Metropolis dynamics of a binary source with two bits of memory

A doubly infinite stationary sequence of bits continues with a 1 after 00, 01, 10 and 11 with probabilities 1/4, 1/2, 2/3 and 3/4. Each site flips at the rate min(1, new probability/old probability). Bound the generator's gap Δ in equilibrium.

All bounds are rounded outwards (lower ones down, upper ones up), and net rates and the certificate's g − Σa are rounded down. The percentage width comes from the printed bounds, as does the percentage after “at least”, which is rounded down.

Minus the generator is H = Σhᵢ, where hᵢ flips site i (the dot), and is a projector times the sum g of its two rates:
context | 0 → 1 | 1 → 0 | g
00·00 | 8/81 | 1 | 89/81
00·01 10·00 | 16/27 | 1 | 43/27
00·10 01·00 | 1/3 | 1 | 4/3
00·11 11·00 | 1 | 1 | 2
01·01 10·10 | 1 | 1/2 | 3/2
01·10 | 9/16 | 1 | 25/16
01·11 11·10 | 1 | 16/27 | 43/27
10·01 | 1 | 9/32 | 41/32
10·11 11·01 | 1 | 1/6 | 7/6
11·11 | 1 | 16/81 | 97/81

Path coupling gives Δ ≥ κ if a one-site difference between two copies always heals faster, by κ, than it spreads. It spreads to a neighbour at the difference of that neighbour's two flip rates. The worst contexts, one for each net rate:
context | healing rate | spreading rates at offsets −2,−1,1,2 | net
0000·1010 | 4/3 | 40/81, 11/27, 1/2, 7/16 | −0.506
1010·0101 | 41/32 | 23/32, 11/48, 11/48, 23/32 | −59/96
0100·0001 | 89/81 | 2/3, 11/27, 19/81, 11/27 | −50/81
0000·0010 | 89/81 | 40/81, 19/81, 11/27, 2/3 | −19/27
0100·0010 | 89/81 | 2/3, 11/27, 11/27, 2/3 | −85/81
So it fails.

On 2 free sites (in parentheses) between fixed ones, the slowest blocks of H are
00(00,01,10,11)00: [[16,−8,−8,0], [−81,108,0,−27], [−81,0,108,−27], [0,−81,−81,162]]/81, characteristic polynomial x(3x − 4)(243x² − 858x + 598), eigenvalues 0, 0.956, 4/3, 2.58
00(00,01,10,11)01 (and 1 more with this spectrum): [[112,−96,−16,0], [−162,216,0,−54], [−162,0,324,−162], [0,−162,−81,243]]/162, characteristic polynomial x(486x³ − 2685x² + 4609x − 2448), eigenvalues 0, 1.06, 1.75, 2.72
10(00,01,10,11)01: [[64,−32,−32,0], [−54,108,0,−54], [−54,0,108,−54], [0,−27,−27,54]]/54, characteristic polynomial x(x − 2)(27x² − 113x + 91), eigenvalues 0, 1.09, 2, 3.10
11(00,01,10,11)11: [[324,−162,−162,0], [−27,189,0,−162], [−27,0,189,−162], [0,−32,−32,64]]/162, characteristic polynomial x(6x − 7)(486x² − 1731x + 1388), eigenvalues 0, 7/6, 1.22, 2.34

On 3 free sites, the slowest blocks of H are
00(000,001,010,011,100,101,110,111)00: [[384,−128,−128,0,−128,0,0,0], [−1296,2496,0,−432,0,−768,0,0], [−1296,0,2160,−432,0,0,−432,0], [0,−1296,−1296,3888,0,0,0,−1296], [−1296,0,0,0,2496,−768,−432,0], [0,−1296,0,0,−1296,3321,0,−729], [0,0,−1296,0,−1296,0,3888,−1296], [0,0,0,−1296,0,−1296,−1296,3888]]/1296, eigenvalues 0, 0.754, 1.37, (133 − 7√37)/54, 2.34, …
10(000,001,010,011,100,101,110,111)01: [[3328,−1536,−256,0,−1536,0,0,0], [−2592,6048,0,−864,0,−2592,0,0], [−2592,0,7776,−2592,0,0,−2592,0], [0,−2592,−1296,6480,0,0,0,−2592], [−2592,0,0,0,6048,−2592,−864,0], [0,−729,0,0,−729,2916,0,−1458], [0,0,−1296,0,−2592,0,6480,−2592], [0,0,0,−432,0,−2592,−432,3456]]/2592, eigenvalues 0, 0.762, 1.53, 11/6, 2.14, …

A short certificate, checked exactly, is M = 0.5{h₁,h₂} + 0.5{h₂,h₃} + {h₁,h₃} + ΣᵢΣ_P aᵢ(P) g(P) Pᵢ ≥ 0, where h = Σg(P) P, with one projector P for each context:
context | g | a₁, a₂, a₃ | g − Σa
00·00 | 89/81 | 0.4, 0.1, 0.38 | 0.218
00·01 | 43/27 | 0.65, 0.14, 0.59 | 0.212
00·10 | 4/3 | 0.2, 0.34, 0.58 | 0.213
00·11 | 2 | 1, 0.4, 0.39 | 0.21
01·00 | 4/3 | 0.55, 0.35, 0.22 | 0.213
01·01 | 3/2 | 0.58, 0.3, 0.41 | 0.21
01·10 | 25/16 | 0.55, 0.3, 0.5 | 0.2125
01·11 | 43/27 | 0.5, 0.1, 0.78 | 0.212
10·00 | 43/27 | 0.6, 0.15, 0.63 | 0.212
10·01 | 41/32 | 0.55, −0.03, 0.55 | 0.21125
10·10 | 3/2 | 0.4, 0.3, 0.59 | 0.21
10·11 | 7/6 | 0.9, −0.1, 0.15 | 0.216
11·00 | 2 | 0.4, 0.4, 0.99 | 0.21
11·01 | 7/6 | 0.2, −0.1, 0.85 | 0.216
11·10 | 43/27 | 0.8, 0.1, 0.48 | 0.212
11·11 | 97/81 | 0.3, 0.39, 0.29 | 0.217
The anticommutators have total weight 1 at each distance up to 2, as in H², and farther terms commute and have products ≥ 0. So the translates of M add up to at most H² − 0.21H, and Δ ≥ 0.21.

The transfer matrix on 00, 01, 10, 11 is [[9,3,0,0], [0,0,6,6], [4,8,0,0], [0,0,3,9]]/12. From (x − 1)(48x³ − 24x² − 13x + 5) = 0 its top eigenvalue is 1, with left vector (4, 3, 3, 6) and right (1, 1, 1, 1). So P(000) = 3/16, P(001) = 1/16, P(010) = 3/32, P(011) = 3/32, P(100) = 1/16, P(101) = 1/8, P(110) = 3/32, P(111) = 9/32.

Upper bounds. A test function Σₓe^(ikx)uₓ gives Δ ≤ f/S, its Dirichlet form over its variance, per site. Below, [w] is 1 where the string w occurs and 0 elsewhere. For u = [0] at k = 0, f sums probability × rate × |change|² over one direction of each move that contributes: 00(1→0) 1/16 × 1 × 1; 10(1→0)00 1/48 × 1 × 1; 10(1→0)01 1/24 × 9/32 × 1; 10(1→0)10 1/64 × 1/2 × 1; 10(1→0)11 3/64 × 1/6 × 1; 1(1→0)00 1/32 × 1 × 1; 01(1→0)01 1/64 × 1/2 × 1; 01(1→0)10 9/512 × 1 × 1; 01(1→0)11 27/512 × 16/27 × 1; 11(1→0)01 3/64 × 1/6 × 1; 11(1→0)10 27/512 × 16/27 × 1; 11(1→0)11 81/512 × 16/81 × 1. S is the Fourier sum of the covariances at all distances. The best few distinct bounds from each length of string, with k the best multiple of π/2 or π/3 for each u:
u | mean | covariance at distance 0, 1, … | k | S | f | Δ ≤
[0] | 7/16 | 63/256, 15/256, 23/256 | 0 | 1653/2048 | 413/1536 | 0.334
[00] | 1/4 | 3/16, 1/8, 5/64 | 0 | 117/128 | 67/192 | 134/351
[11] | 3/8 | 15/64, 9/64, 9/128 | 0 | 477/512 | 69/128 | 92/159
[000] | 3/16 | 39/256, 27/256, 9/128 | 0 | 1581/2048 | 257/768 | 0.434
[111] | 9/32 | 207/1024, 135/1024, 81/1024 | 0 | 7029/8192 | 313/512 | 0.713
[0000] | 9/64 | 495/4096, 351/4096, 243/4096, 81/2048 | 0 | 0.641 | 241/768 | 0.490
Optimizing u on 3, 4, 5, 7, 9 sites (4, 8, 16, 64, 256 parameters, 0.5 s) gives Δ ≤ 0.313, 0.311, 0.308, 0.307, 0.307 at k = 0.

Lower bounds. Let εₘ be the least nonzero level of m consecutive terms with the worst fixed boundary. Terms more than 2 apart commute, so their products are ≥ 0, and ‖h‖ ≤ 2. Squaring the block and adding its translates, as Knabe did, then gives Δ ≥ (mεₘ − 2² × 2)/(m − 2), which no length below makes positive. More flexibly, a semidefinite program makes Σᵢⱼhᵢhⱼ/(m − |i − j|) − γΣhᵢ/m + Y⊗1 − 1⊗Y ≥ 0 on the block, where Y acts on the excited states of m − 1 terms, within each class of strings that they connect. Over all translates Y cancels and only distant products are missing, so H² ≥ γH and Δ ≥ γ.
m | largest matrix | εₘ ≥ | that boundary | unknowns in Y | γ | seconds
3 | 8 | 0.7543 | 00…00 | 96 | 0.238 | 0.07
4 | 16 | 0.6383 | 00…00 | 448 | 0.267 | 0.1
5 | 32 | 0.5494 | 00…00 | 1920 | 0.285 | 2
6 | 64 | 0.4903 | 00…00 | 7936 | 0.293 | 90
7 | 128 | 0.4478 | 00…00 | – | not run | 0.2
8 | 256 | 0.4178 | 00…00 | – | not run | 0.5

What mattered at m = 5. Each version of that inequality is limited by a worst block state (uncertified), whose products at distance 0, 1, … add up to about the best γ, in units of its energy. With Y = 0 it has 20, 12, 36, 12, 20% of its energy on successive terms, whereas Y forces equal shares.
version | % of its energy in the leading contexts | products by distance | γ
Y = 0 | 10·01: 22, 00·01: 17, 10·00: 17, 00·00: 6, the rest: 38 | 1.4438, −0.3112, −1.0590, 0.0036, 0.0047 | 0.0818
no products beyond distance 2 | 00·00: 25, 00·01: 12, 10·00: 12, 00·10: 7, the rest: 44 | 1.433, −0.331, −0.849 | 0.253
full | 00·00: 17, 00·01: 14, 10·00: 14, 00·11: 8, the rest: 47 | 1.507, −0.355, −0.883, 0.008, 0.008 | 0.285

So 0.293 ≤ Δ ≤ 0.307, a width of 4.6% of the upper bound. The level ε₈ exceeds Δ by at least 36%.